How much frustration a ferromagnet on the line graph of the kagome lattice survives, J = (J₁, −1, −1)

Spins 1/2 sit on the infinite line graph of the kagome lattice (a site on each of its bonds, with two sites joined if those bonds meet). Its 2D cell has six sites (A1 to A6), and A2(0,1) is A2 shifted by (0,1) cells. Each cell's 18 bonds form three symmetry classes:
class 1, J₁ > 0: A1–A3, A1–A5, A2–A4, A2–A6, A3–A5, A4–A6 (making triangles)
class 2, J₂ = −1: A1–A2, A1–A2(0,1), A3–A4, A3–A4(1,0), A5–A6(1,0), A5–A6(0,1) (making chains)
class 3, J₃ = −1: A1–A4, A1–A6(0,1), A2–A3, A2–A5(0,−1), A3–A6(1,0), A4–A5(−1,0) (making hexagons)
H = Σ J Sᵢ·Sⱼ counts each bond once, with ħ = 1. Bound J₁*, the largest J₁ at which the fully polarized state is a ground state.

Bounds are rounded outwards (lower ones down, upper ones up), and a tiny safety margin can shift even round values. Gaps and percentages come from the printed bounds.

Let p₁, p₂, p₃ average the singlet projector Π = 1/4 − S·S by class. A cell's energy exceeds the polarized state's by −6J₁p₁ + 6p₂ + 6p₃. Three spins obey aΠ₁₂ + bΠ₂₃ ≥ Π₁₃/(1/a + 1/b) for a, b > 0, like conductances in series. The path A1–A4–A3 spans a class-1 bond. Sharing each ferromagnetic coupling among that path's symmetry copies gives 1 to its one class-2 bond and 1 to its one class-3 bond. So J₁* ≥ 1/(1 + 1) = 1/2.

To test a magnon, tilt the spins by small angles proportional to u = 1, 0, 0, 1, 0, −1 on A1, A2, A3, A4, A5, A6, changing sign with each step along the second axis. A bond's Π is then proportional to (Δu)², and by class Σ(Δu)² is 4 × 1² + 2² = 8, 6 × 1² = 6 and 2 × 1² = 2. So J₁* ≤ (6 + 2)/8 = 1.

Each of these optimized states lies below the polarized one for J₁ over its entry, by interval arithmetic.
state | J₁* ≤
two magnons over 3000 nearby relative positions, with Bloch phases (0°, 0°) per cell | 0.793
three magnons over 9000 nearby relative positions, with Bloch phases (0°, 0°) per cell | 0.768
four magnons over 12000 nearby relative positions, with Bloch phases (0°, 0°) per cell | 0.763
two 12-site clusters joined by six 4-site gates, repeated by (2,0) (0,2), with p₁ = 0.47 | 0.706

Spread the coefficients of −6J₁p₁ + 6p₂ + 6p₃ over a cluster to make an operator W, perhaps with added terms whose weights cancel over equivalent places. If W ≥ 0, then summing its symmetry copies shows that no state lies below the polarized one, so J₁* ≥ J₁. Here are six of 50 clusters tried with tuned weights, each the best trade-off of bound and simplicity in its size range, except III, picked as a weaker contrast:
I, a tetrahedron: A1, A2, A3, A4
II, a triangle with five of its nine neighbours: A1, A2, A4, A3, A6, A5(−1,0), A3(−1,0), A5(0,−1)
III, a tetrahedron with four of its ten neighbours: A1, A2, A3, A4, A1(0,−1), A2(0,1), A3(−1,0), A4(1,0)
IV, a class-1 bond with its seven neighbours and two further sites: A1, A3, A5, A6(1,0), A6(0,1), A2(0,1), A4(1,0), A2, A4, A5(−1,0), A5(0,−1)
V, a triangle with its nine neighbours and one further site: A1, A2, A4, A3, A6, A5(−1,0), A3(−1,0), A5(0,−1), A1(0,−1), A5, A6(0,1), A2(0,1), A4(1,0)
VI, a tetrahedron with its ten neighbours: A1, A2, A3, A4, A5, A6, A5(−1,0), A5(0,−1), A6(1,0), A6(0,1), A1(0,−1), A2(0,1), A3(−1,0), A4(1,0)
The table has the best J₁ at which a search by Newton's method certified each, to 0.001, with the number of free weights in brackets.
cluster | sites | equal weights | tuned weights | added pair terms | added four-site terms | gap relative to 0.706 | seconds
I | 4 | 0.499 | none free | none free | none free | 29% | <0.1
II | 8 | 0.569 | 0.591 (12) | 0.607 (21) | not run | 14% | 0.4
III | 8 | 0.277 | 0.499 (1) | none free | none free | 29% | 0.6
IV | 11 | 0.515 | 0.634 (8) | 0.634 (18) | not run | 10% | 2
V | 13 | 0.579 | 0.637 (24) | 0.640 (62) | not run | 9.3% | 60
VI | 14 | 0.599 | 0.644 (6) | 0.646 (12) | not run | 8.5% | 9

At J₁ = 0.64, number the sites of VI from 1 to 14 and share out these weights evenly:
Π, class 1, total −3.84: −1.32 over 1–3, 2–4; −1.72 over 1–5, 2–6, 3–5, 4–6; −0.8 over 7–13, 8–11, 9–14, 10–12
Π, class 2, total 6: 2.12 over 1–2, 3–4; 1.93 over 1–12, 2–11, 3–14, 4–13; 1.95 over 5–9, 5–10, 6–7, 6–8
Π, class 3, total 6: 2.12 over 1–4, 2–3; 1.93 over 1–10, 2–8, 3–9, 4–7; 1.95 over 5–12, 5–14, 6–11, 6–13
Interval Cholesky factorization proves W ≥ 0.0097 outside the polarized multiplet, where it vanishes, so J₁* ≥ 0.64. The table's 0.644 comes from a separate certificate at that J₁, with the weights tuned to seven decimals.

The best lower bound is the table's entry for VI with added pair terms, whose certificate isn't printed. So 0.646 ≤ J₁* ≤ 0.706. Cluster VI closes 71% of the distance from 0.5 to 0.706. The softest single magnon found would put the threshold at 1.000, which the state of two 12-site clusters joined by six 4-site gates proves too high by at least 0.294.